Which solvable potential comes closest to a sum of two powers?

In the continuum in three dimensions, H = −∇² + V(r) (ħ = 1, mass ½), with V(r) = r² + √r. With n radial nodes, bound the levels (n = 0, ℓ = 3), (n = 2, ℓ = 1), (n = 0, ℓ = 4) and (n = 3, ℓ = 0) by pointwise comparison with solvable potentials. Errors, in brackets, are relative to the kinetic energy.

Bounds are rounded outwards (lower ones down, upper ones up); bounds on U − W may have an extra margin. Errors and the gap come from the printed numbers.

Let U be V plus the centrifugal term. If U − W ≥ c everywhere, min–max puts each level above c plus W's level, and U − W ≤ c puts it below. Each c is proved in interval arithmetic, for rounded parameters. Only some of the forms tried are listed. On each side the last is the best, leaving aside any that barely improves on a simpler one. Errors are measured from the middle of the node count's interval.

For n = 0, ℓ = 3, U = r² + √r + 12/r², and a validated node count gives 10.41875 < E < 10.41876, with a kinetic energy near 4.68.
- The pseudoharmonic form, W = s(s − 1)/r² + b²r², has the level b(4n + 2s + 1). With s = 3.84 and b = 1: W = 10.9056/r² + r² and U − W ≥ 1.6794, tightest at r ≈ 1.8. Adding 1·8.68 ≈ 8.6800 gives E ≥ 10.359 (1.3%).
- The Pöschl–Teller form, W = α²s(s − 1)/sinh²(αr) − α²b(b + 1) sech²(αr), has the level −α²(b − s − 2n)² if b > s + 2n. With α = 0.07, s = 3.97 and b = 214: W = 0.05777541/sinh²(0.07r) − 225.449 sech²(0.07r) and U − W ≥ 226.56432, tightest at r ≈ 2.8. Adding −(0.07·210.03)² ≈ −216.15174 gives E ≥ 10.4125 (0.13%).
- Oscillator, with s = 4 and b = 1.04: W = 12/r² + 1.0816r² and U − W ≤ 1.0893, tightest at r ≈ 2.1. Adding 1.04·9 ≈ 9.3600 gives E ≤ 10.450 (0.67%).
- From above, the search found no gain from moving s away from 4 in the oscillator form.
The gap is 0.80%. This is how far the two best curves lie from U:
r | 1.1 | 1.5 | 2 | 2.5 | 3.1
probability inside r | 2% | 14% | 50% | 84% | 98%
Pöschl–Teller, below | 0.0041 | 0.0042 | 0.0087 | 0.0026 | 0.0046
oscillator, above | 0.1392 | 0.0482 | 0.0015 | 0.0182 | 0.1128

For n = 2, ℓ = 1, U = r² + √r + 2/r², and a validated node count gives 14.4709 < E < 14.4710, with a kinetic energy near 6.69.
- Pseudoharmonic, with s = 1.87 and b = 1: W = 1.6269/r² + r² and U − W ≥ 1.354, tightest at r ≈ 1.2. Adding 1·12.74 ≈ 12.740 gives E ≥ 14.09 (5.7%).
- Pöschl–Teller, with α = 0.078, s = 1.97 and b = 174: W = 0.0116259156/sinh²(0.078r) − 185.2578 sech²(0.078r) and U − W ≥ 186.2156, tightest at r ≈ 0.78 and 3.1. Adding −(0.078·168.03)² ≈ −171.7761 gives E ≥ 14.439 (0.48%).
- Oscillator, with s = 2 and b = 1.03: W = 2/r² + 1.0609r² and U − W ≤ 1.201, tightest at r ≈ 2.6. Adding 1.03·13 ≈ 13.390 gives E ≤ 14.60 (1.9%).

For n = 0, ℓ = 4, U = r² + √r + 20/r², and a validated node count gives 12.49863 < E < 12.49864, with a kinetic energy near 5.69.
- Pseudoharmonic, with s = 4.82 and b = 1: W = 18.4124/r² + r² and U − W ≥ 1.8091, tightest at r ≈ 2.1. Adding 1·10.64 ≈ 10.6400 gives E ≥ 12.449 (0.87%).
- Pöschl–Teller, with α = 0.058, s = 4.96 and b = 309: W = 0.0660743424/sinh²(0.058r) − 322.23756 sech²(0.058r) and U − W ≥ 323.4648, tightest at r ≈ 1.7. Adding −(0.058·304.04)² ≈ −310.96924 gives E ≥ 12.4955 (0.055%).
- Oscillator, with s = 5 and b = 1.04: W = 20/r² + 1.0816r² and U − W ≤ 1.0893, tightest at r ≈ 2.1. Adding 1.04·11 ≈ 11.4400 gives E ≤ 12.530 (0.55%).

For n = 3, ℓ = 0, U = r² + √r, and a validated node count gives 16.5020 < E < 16.5021, with a kinetic energy near 7.69.
- Oscillator, with s = 1 and b = 1: W = r² and U − W ≥ −0.007, tightest at r = 0. Adding 1·15 ≈ 15.000 gives E ≥ 14.99 (20%).
- Pseudoharmonic, with s = 0.91 and b = 1: W = −0.0819/r² + r² and U − W ≥ 0.999, tightest at r ≈ 0.64. Adding 1·14.82 ≈ 14.820 gives E ≥ 15.81 (9.0%).
- Pöschl–Teller, with α = 0.086, s = 0.98 and b = 145: W = −0.0001449616/sinh²(0.086r) − 156.57332 sech²(0.086r) and U − W ≥ 157.3026, tightest at r ≈ 0.38. Adding −(0.086·138.02)² ≈ −140.8903 gives E ≥ 16.412 (1.2%).
- Oscillator, with s = 1 and b = 1.03: W = 1.0609r² and U − W ≤ 1.201, tightest at r ≈ 2.6. Adding 1.03·15 ≈ 15.450 gives E ≤ 16.66 (2.1%).

By these comparisons, the step from (n = 0, ℓ = 4) up to (n = 2, ℓ = 1) is between 1.90 and 2.11, which proves their order.